Contact forces on a line: energy bounds for AAAAABB with masses 2 : 1

Particles on a continuous line, at zero total momentum, have H = Σpᵢ²/2mᵢ − Σgᵢⱼ δ(xᵢ − xⱼ), with ħ = 1, masses m_A = 2 and m_B = 1, and couplings g_AA = 3, g_AB = 1 and g_BB = 3. Like particles are bosons. Bound the bottom E of the spectrum of AAAAABB, and test its stability.

Bounds given as decimals are rounded outwards (lower ones down, upper ones up), and decimal values of ε down. Percentages come from the printed numbers.

Pairs. If the kinetic energy is shared out as Σaᵢⱼpᵢⱼ², with pᵢⱼ conjugate to xᵢ − xⱼ, each attractive pair contributes at least −g²/4a. With μ the reduced mass, the naive a = 1/(12μ) drops the pairs' overall motion, and Hall and Post's a = (mᵢ + mⱼ)/(2μΣm) does not. Their optimized version also mixes spectators' momenta into each pᵢⱼ (particles are numbered alphabetically). Percentages are gaps to the best upper bound, relative to its size.
The attractive pairs AA, AB and BB get a = (1/12, 1/8, 1/6) and E ≥ 10 × (−27) + 10 × (−2) − 27/2 = −607/2 (169%), or a = (1/6, 3/16, 1/6) and E ≥ 10 × (−27/2) + 10 × (−4/3) − 27/2 = −971/6 (44%). With p₁₂ = (p₁ − p₂)/2, p₁₆ = (p₁ − p₆)/2 + (1/3)(p₂ + p₃ + p₄ + p₅) + (2/9)p₇ and p₆₇ = (p₆ − p₇)/2, the shares can be a = (0.1947, 0.1173, 0.3877), rounded down, and E ≥ −142.7 (27%).

Orderings. Cut space into the orderings of the particles, and split each contact's g into shares y and y′ for the two orderings that meet there. In one ordering, give the particles numbers u that step up by y from left to right. Completing the squares |∂ᵢΨ + 2mᵢuᵢΨ|², with Σmu shifted to 0, absorbs those shares and leaves the energy ε = −2[Σmu² − (Σmu)²/Σm], so E ≥ min ε. One choice is y = g/2. Another is Barta's, 2mᵢuᵢ = −∂ᵢ ln ψ for ψ = exp(−Σκᵢⱼ|xᵢ − xⱼ|) with κ = μg, and then ε is ψ's local energy. Mirror images are counted together.
Here κ = 3 (AA), 2/3 (AB) and 3/2 (BB).
ordering | ε for y = g/2 | 2mu from ψ | its ε
AAAAABB | −3659/24 | −40/3, −22/3, −4/3, 14/3, 32/3, 11/6, 29/6 | −1267/12
AAAABAB | −307/3 | −40/3, −22/3, −4/3, 14/3, 1/2, 12, 29/6 | −1339/12
AAAABBA | −1129/8 | −40/3, −22/3, −4/3, 14/3, 1/2, 7/2, 40/3 | −4121/36
AAABAAB | −737/8 | −40/3, −22/3, −4/3, −5/6, 6, 12, 29/6 | −4153/36
AAABABA | −419/6 | −40/3, −22/3, −4/3, −5/6, 6, 7/2, 40/3 | −473/4
AAABBAA | −3251/24 | −40/3, −22/3, −4/3, −5/6, 13/6, 22/3, 40/3 | −1427/12
AABAAAB | −569/6 | −40/3, −22/3, −13/6, 0, 6, 12, 29/6 | −1403/12
AABAABA | −1691/24 | −40/3, −22/3, −13/6, 0, 6, 7/2, 40/3 | −4313/36
AABABAA | −59 | −40/3, −22/3, −13/6, 0, 13/6, 22/3, 40/3 | −4337/36
ABAAAAB | −2651/24 | −40/3, −7/2, −6, 0, 6, 12, 29/6 | −465/4
ABAAABA | −84 | −40/3, −7/2, −6, 0, 6, 7/2, 40/3 | −4289/36
BAAAAAB | −139 | −29/6, −12, −6, 0, 6, 12, 29/6 | −4081/36
Halving is limited by AAAAABB, where u = (0, 3/2, 3, 9/2, 6, 13/2, 8) and E ≥ −2[965/4 − (89/2)²/12] = −3659/24 (35%). Barta's choice is limited by AABABAA, and gives E ≥ −4337/36 (6.9%).

Best shares. Maximizing min ε, with y + y′ ≥ g at each contact, is a convex problem, whose solution is rounded here. The last column compares its multipliers with the orderings' probabilities in the best one-term trial state, each rounded so that they add up to 1.
ordering | y | ε | probability
AAAAABB | 1.5, 1.5, 1.5, 1.5, −1.27, 1.5 | −112.8 | 0.234 / 0.263
AAAABAB | 1.5, 1.5, 1.5, −0.522, 2.27, −0.25 | −112.8 | 0.115 / 0.119
AAAABBA | 1.5, 1.5, 1.5, −0.716, 1.5, 1.25 | −112.8 | 0.048 / 0.047
AAABAAB | 1.5, 1.5, 0.204, 1.522, 1.5, −0.329 | −112.8 | 0.093 / 0.093
AAABABA | 1.5, 1.5, 0.023, 1.716, 0.416, 1.329 | −112.8 | 0.037 / 0.037
AAABBAA | 1.5, 1.5, −0.07, 1.5, 0.584, 1.5 | −112.8 | 0.031 / 0.030
AABAAAB | 1.5, 0.917, 0.796, 1.5, 1.5, −0.393 | −112.8 | 0.093 / 0.089
AABAABA | 1.5, 0.75, 0.977, 1.5, 0.331, 1.393 | −112.8 | 0.037 / 0.035
AABABAA | 1.5, 0.669, 1.07, 1.07, 0.669, 1.5 | −112.8 | 0.015 / 0.014
ABAAAAB | 1.615, 0.083, 1.5, 1.5, 1.5, −0.461 | −112.8 | 0.116 / 0.110
ABAAABA | 1.461, 0.25, 1.5, 1.5, 0.25, 1.461 | −112.8 | 0.023 / 0.022
BAAAAAB | −0.615, 1.5, 1.5, 1.5, 1.5, −0.615 | −112.8 | 0.158 / 0.141
So E ≥ −112.8, and with six decimals in y, E ≥ −112.752 (0.083%, 0.1 s).

Upper bounds. The state exp(−Σ c × gap between neighbours) is continuous if each rate c depends only on the two groups that the gap separates, and an ordering then has weight Π1/c, as does its mirror image.
Barta's ψ has c = 40/3 (A|AAAABB), 29/6 (B|AAAAAB), 62/3 (AA|AAABB), 101/6 (AB|AAAAB), 20/3 (BB|AAAAA), 22 (AAA|AABB), 137/6 (AAB|AAAB) and 52/3 (ABB|AAAA), and the weighted mean of its ε gives E ≤ −112.3. Rates (13, 5.1, 21, 17, 7.7, 22, 23, 18) give −112.410, and a sum of six such terms gives −112.658 (6.2 s).

Result. The same method bounds the fragments, whose energies are the break-up thresholds. For the whole cluster, −112.752 ≤ E ≤ −112.658. The thresholds obey E(AAAAAB) ≥ −97.930, E(AAAAA) + E(BB) ≥ −92.250, E(AAAABB) ≥ −61.021 and E(AAAAB) + E(AB) ≥ −50.425, and the rest are no lower than the last, so AAAAABB is stable by at least 14.